Sharing the kinetic energy among the terms of the potential 0.25√r + r⁴ in two dimensions

In the continuum in two dimensions, H = −∇² + V(r) (ħ = 1, mass ½), with V(r) = 0.25√r + r⁴. Bound the lowest level E for |m| = 1, |m| = 2 and |m| = 4 by splitting H into two one-term problems. Errors, in brackets, are relative to the kinetic energy.

Bounds are rounded outwards (lower ones down, upper ones up), and the scaled levels ε are rounded down. Errors come from the printed numbers.

Give each term a share x of T = −∇². The lowest level of a sum is at least the sum of the lowest levels, which by scaling are 0.25^(4/5) x^(1/5) ε for 0.25√r and x^(2/3) ε for r⁴. Each ε is the level for coefficients of unit size. It depends on λ, where the centrifugal term is (λ² − ¼)/r². Validated node counts bound ε from below. The best shares make ⟨T⟩ equal in the pieces' own ground states. Next, λ²/r² can have its own shares y, so that a piece's kinetic part is proportional to x(−d²/dr² − 1/(4r²)) + yλ²/r², and its own λ is λ√(y/x). The best y make the pieces agree on ⟨1/r²⟩ too. Moments are uncertified, as is a piece's slack, which is its energy in the true state minus its lowest level. Errors are measured from the middle of the true level's interval.

For |m| = 1, λ = 1, and the true level has 5.64084 < E < 5.64085, ⟨T⟩ ≈ 3.62 and ⟨1/r²⟩ ≈ 1.67. With ε = 2.08626 and 5.39422, equal shares give 0.599 + 3.398, or E ≥ 3.99 (46%), and ⟨T⟩ ≈ 0.240 and 4.53. Shares 0.0168 and 0.9832 give 0.30394 + 5.33363, or E ≥ 5.6375 (0.092%), with ⟨T⟩ ≈ 3.62 and 3.62, and ⟨1/r²⟩ ≈ 2.00 and 1.67. With both kinds of share:
term | x | y | own λ | ε | level | ⟨1/r²⟩ | share of slack
0.25√r | 0.011 | 0.0236 | 1.4647 | 2.28635 | 0.30604 | 1.67 | 98%
r⁴ | 0.989 | 0.9764 | 0.99361 | 5.37305 | 5.33358 | 1.67 | 2%
This sums to E ≥ 5.6396 (0.034%), so y removes 63% of the error. The radial function r exp(−½(r/b)²) has ⟨H⟩ ≈ 2/b² + 0.283251√b + 6b⁴. At b = 0.74 that is 3.6523 + 0.2437 + 1.7992, so E ≤ 5.696 (1.5%). The radial function r exp(−½(r/b)^2.4) has ⟨H⟩ ≈ 2.750866/b² + 0.264041√b + 3.07746b⁴. At b = 0.872 that is 3.61773 + 0.24656 + 1.77934, so E ≤ 5.6437 (0.079%).

For |m| = 2, λ = 2, and the true level has 9.198268 < E < 9.198269, ⟨T⟩ ≈ 5.97 and ⟨1/r²⟩ ≈ 0.939. With ε = 2.48857 and 8.92808, equal shares give 0.715 + 5.624, or E ≥ 6.33 (48%), and ⟨T⟩ ≈ 0.286 and 7.50. Shares 0.0112 and 0.9888 give 0.334307 + 8.861292, or E ≥ 9.1955 (0.046%), with ⟨T⟩ ≈ 5.97 and 5.97, and ⟨1/r²⟩ ≈ 1.07 and 0.938. With both kinds of share:
term | x | y | own λ | ε | level | ⟨1/r²⟩
0.25√r | 0.0065 | 0.0141 | 2.9457 | 2.7957 | 0.336841 | 0.940
r⁴ | 0.9935 | 0.9859 | 1.9923 | 8.89945 | 8.860844 | 0.939
This sums to E ≥ 9.19768 (0.0099%), so y removes 79% of the error. The radial function r² exp(−½(r/b)^2.4) has ⟨H⟩ ≈ 4.34619/b² + 0.292438√b + 5.58627b⁴. At b = 0.853 that is 5.97325 + 0.27009 + 2.95745, so E ≤ 9.2008 (0.042%).

For |m| = 4, λ = 4, and the true level has 17.377545 < E < 17.377546, ⟨T⟩ ≈ 11.4 and ⟨1/r²⟩ ≈ 0.549. With ε = 3.08742 and 17.0776, equal shares give 0.89 + 10.76, or E ≥ 11.6 (51%), and ⟨T⟩ ≈ 0.355 and 14.3. Shares 0.00653 and 0.99347 give 0.37233 + 17.00317, or E ≥ 17.3755 (0.018%), with ⟨T⟩ ≈ 11.4 and 11.4, and ⟨1/r²⟩ ≈ 0.594 and 0.549. With both kinds of share:
term | x | y | own λ | ε | level | ⟨1/r²⟩
0.25√r | 0.0033 | 0.00753 | 6.0423 | 3.55812 | 0.374348 | 0.549
r⁴ | 0.9967 | 0.99247 | 3.9915 | 17.0404 | 17.002890 | 0.549
This sums to E ≥ 17.37723 (0.0028%), so y removes 85% of the error. The radial function r⁴ exp(−½(r/b)^2.4) has ⟨H⟩ ≈ 7.78149/b² + 0.329824√b + 12.1909b⁴. At b = 0.826 that is 11.40519 + 0.29976 + 5.67487, so E ≤ 17.3799 (0.021%).